Temple's inequality for a linear-plus-quadratic potential in three dimensions

(a) A particle in three dimensions has H = −∇² + V with V = 2r² + r (ħ²/2m = 1). E₀ is its lowest energy. Enclose E₀ from the mean and variance of H in simple states, with a proved bound on the next level.
(b) E₀ is its lowest energy with angular momentum ℓ = 1. The rest is as in (a).

Bounds are rounded outwards (lower ones down, upper ones up), ρ is rounded down, and energy variances are rounded up. Gaps and percentages come from the rounded numbers as printed.

(a) The ground state has no node, so work among radial states. Here ∇²ψ = ψ″ + 2ψ′/r, with weight r².

Let E₁ be the next level in this sector. The isotonic potential V₀ = 49r²/25 − 4/(25r²) has levels eₙ = (7/5)(4n + 13/5). Since
  r²(V − V₀ − 1) = r⁴/25 + r³ − r² + 4/25 = (r − 2/3)²(r²/25 + 79r/75 + 9/25) + 2r²/75 + 8r/675 ≥ 0
min–max gives E₁ ≥ 231/25 + 1 = 256/25.

If E₁ ≥ ρ, then (H − E₀)(H − ρ) ≥ 0, so a state of mean energy η < ρ and variance σ² gives Temple's bounds η − σ²/(ρ − η) ≤ E₀ ≤ η. Take ρ = 51/5.

For ψ = φ = e^(−3r/2), (H + 9/4)ψ = (2r² + r + 3/r)φ. Averaging over the normalized φ², ⟨rⁿ⁺¹⟩/⟨rⁿ⟩ = (n + 3)/3, so ⟨1/r²⟩ = 9/2, ⟨1/r⟩ = 3/2, ⟨r⟩ = 1, ⟨r²⟩ = 4/3, ⟨r³⟩ = 20/9 and ⟨r⁴⟩ = 40/9. Then
  (ψ, (H + 9/4)ψ) = ⟨2r² + r + 3/r⟩ = 8/3 + 1 + 9/2 = 49/6
  ‖(H + 9/4)ψ‖² = ⟨4r⁴ + 4r³ + r² + 12r + 6 + 9/r²⟩ = 160/9 + 80/9 + 4/3 + 12 + 6 + 81/2 = 173/2
so η = −9/4 + 49/6 = 71/12 and σ² = 173/2 − (49/6)² = 713/36. Thus E₀ ≥ 71/12 − (713/36)/(51/5 − 71/12) = 1329/1028 > 1.292.

For ψ = (1 + 5r/2)φ with φ = e^(−5r/2), (H − 5)ψ = (5r³ + 9r²/2 − 217r/8 + 55/4)φ. Averaging over the normalized φ², ⟨rⁿ⁺¹⟩/⟨rⁿ⟩ = (n + 3)/5, so ⟨r⟩ = 3/5, ⟨r²⟩ = 12/25, ⟨r³⟩ = 12/25, ⟨r⁴⟩ = 72/125, ⟨r⁵⟩ = 504/625 and ⟨r⁶⟩ = 4032/3125. Then
  ‖ψ‖² = ⟨25r²/4 + 5r + 1⟩ = 3 + 3 + 1 = 7
  (ψ, (H − 5)ψ) = ⟨25r⁴/2 + 65r³/4 − 1013r²/16 + 29r/4 + 55/4⟩ = 36/5 + 39/5 − 3039/100 + 87/20 + 55/4 = 271/100
  ‖(H − 5)ψ‖² = ⟨25r⁶ + 45r⁵ − 251r⁴ − 853r³/8 + 55009r²/64 − 11935r/16 + 3025/16⟩ = 4032/125 + 4536/125 − 18072/125 − 2559/50 + 165027/400 − 7161/16 + 3025/16 = 53711/2000
so η = 5 + (271/100)/7 = 3771/700 and σ² = (53711/2000)/7 − (271/700)² < 3.69. Thus E₀ ≥ 3771/700 − 3.69/(51/5 − 3771/700) > 4.620.

For ψ = (1 + 3r + 5r²)φ with φ = e^(−3r), (H − 5)ψ = (10r⁴ + 11r³ − 65r² + 49r − 8)φ. Averaging over the normalized φ², ⟨rⁿ⁺¹⟩/⟨rⁿ⟩ = (n + 3)/6, so ⟨r⟩ = 1/2, ⟨r²⟩ = 1/3, ⟨r³⟩ = 5/18, ⟨r⁴⟩ = 5/18, ⟨r⁵⟩ = 35/108, ⟨r⁶⟩ = 35/81, ⟨r⁷⟩ = 35/54 and ⟨r⁸⟩ = 175/162. Then
  ‖ψ‖² = ⟨25r⁴ + 30r³ + 19r² + 6r + 1⟩ = 125/18 + 25/3 + 19/3 + 3 + 1 = 461/18
  (ψ, (H − 5)ψ) = ⟨50r⁶ + 85r⁵ − 282r⁴ + 61r³ + 42r² + 25r − 8⟩ = 1750/81 + 2975/108 − 235/3 + 305/18 + 14 + 25/2 − 8 = 2029/324
  ‖(H − 5)ψ‖² = ⟨100r⁸ + 220r⁷ − 1179r⁶ − 450r⁵ + 5143r⁴ − 6546r³ + 3441r² − 784r + 64⟩ = 8750/81 + 3850/27 − 4585/9 − 875/6 + 25715/18 − 5455/3 + 1147 − 392 + 64 = 1994/81
so η = 5 + (2029/324)/(461/18) = 43519/8298 and σ² = (1994/81)/(461/18) − (2029/8298)² < 0.902. Thus E₀ ≥ 43519/8298 − 0.902/(51/5 − 43519/8298) > 5.062.

So 5.062 ≤ E₀ ≤ 5.245, a gap of 3.5% of the zero-point energy. Numerically (uncertified) E₀ ≈ 5.1657. On the same scale the lower bounds 1.292, 4.620 and 5.062 miss it by 75%, 11% and 2.0%, and the upper bounds 5.917, 5.388 and 5.245 by 15%, 4.3% and 1.5%. With the numerical E₁ ≈ 11.30 for ρ, the last state would give about 5.0956 (uncertified).

(b) Writing ψ = rYf(r), with Y a spherical harmonic, makes f a radial function in 5 dimensions, with ∇²f = f″ + 4f′/r and weight r⁴.

The isotonic potential V₀ = 49r²/25 − 14/(25r²) has levels eₙ = (7/5)(4n + 23/5). Since
  r²(V − V₀ − 79/50) = r⁴/25 + r³ − 79r²/50 + 14/25 = (r − 1)²(r²/25 + 27r/25 + 27/50) + 1/50 ≥ 0
min–max gives E₁ ≥ 301/25 + 79/50 = 681/50.

Take ρ = 27/2.

For f = φ = e^(−2r), (H + 4)f = (2r² + r + 8/r)φ. Averaging over the normalized φ², ⟨rⁿ⁺¹⟩/⟨rⁿ⟩ = (n + 5)/4, so ⟨1/r²⟩ = 4/3, ⟨1/r⟩ = 1, ⟨r⟩ = 5/4, ⟨r²⟩ = 15/8, ⟨r³⟩ = 105/32 and ⟨r⁴⟩ = 105/16. Then
  (f, (H + 4)f) = ⟨2r² + r + 8/r⟩ = 15/4 + 5/4 + 8 = 13
  ‖(H + 4)f‖² = ⟨4r⁴ + 4r³ + r² + 32r + 16 + 64/r²⟩ = 105/4 + 105/8 + 15/8 + 40 + 16 + 256/3 = 2191/12
so η = −4 + 13 = 9 and σ² = 2191/12 − 13² = 163/12. Thus E₀ ≥ 9 − (163/12)/(27/2 − 9) = 323/54 > 5.98.

For f = (1 + 9r)φ with φ = e^(−3r), (H − 9)f = (18r³ + 11r² − 161r + 144 − 24/r)φ. Averaging over the normalized φ², ⟨rⁿ⁺¹⟩/⟨rⁿ⟩ = (n + 5)/6, so ⟨1/r²⟩ = 3, ⟨1/r⟩ = 3/2, ⟨r⟩ = 5/6, ⟨r²⟩ = 5/6, ⟨r³⟩ = 35/36, ⟨r⁴⟩ = 35/27, ⟨r⁵⟩ = 35/18 and ⟨r⁶⟩ = 175/54. Then
  ‖f‖² = ⟨81r² + 18r + 1⟩ = 135/2 + 15 + 1 = 167/2
  (f, (H − 9)f) = ⟨162r⁴ + 117r³ − 1438r² + 1135r − 72 − 24/r⟩ = 210 + 455/4 − 3595/3 + 5675/6 − 72 − 36 = −147/4
  ‖(H − 9)f‖² = ⟨324r⁶ + 396r⁵ − 5675r⁴ + 1642r³ + 28225r² − 46896r + 28464 − 6912/r + 576/r²⟩ = 1050 + 770 − 198625/27 + 28735/18 + 141125/6 − 39080 + 28464 − 10368 + 1728 = 8768/27
so η = 9 + (−147/4)/(167/2) = 2859/334 and σ² = (8768/27)/(167/2) − (147/334)² < 3.7. Thus E₀ ≥ 2859/334 − 3.7/(27/2 − 2859/334) > 7.81.

So 7.81 ≤ E₀ ≤ 8.56, a gap of 9.0% of the height above the bottom of the well. Numerically (uncertified) E₀ ≈ 8.309. On the same scale the lower bounds 5.98 and 7.81 miss it by 28% and 6.0%, and the upper bounds 9.00 and 8.56 by 8.3% and 3.0%. With the numerical E₁ ≈ 14.35 for ρ, the last state would give about 7.921 (uncertified).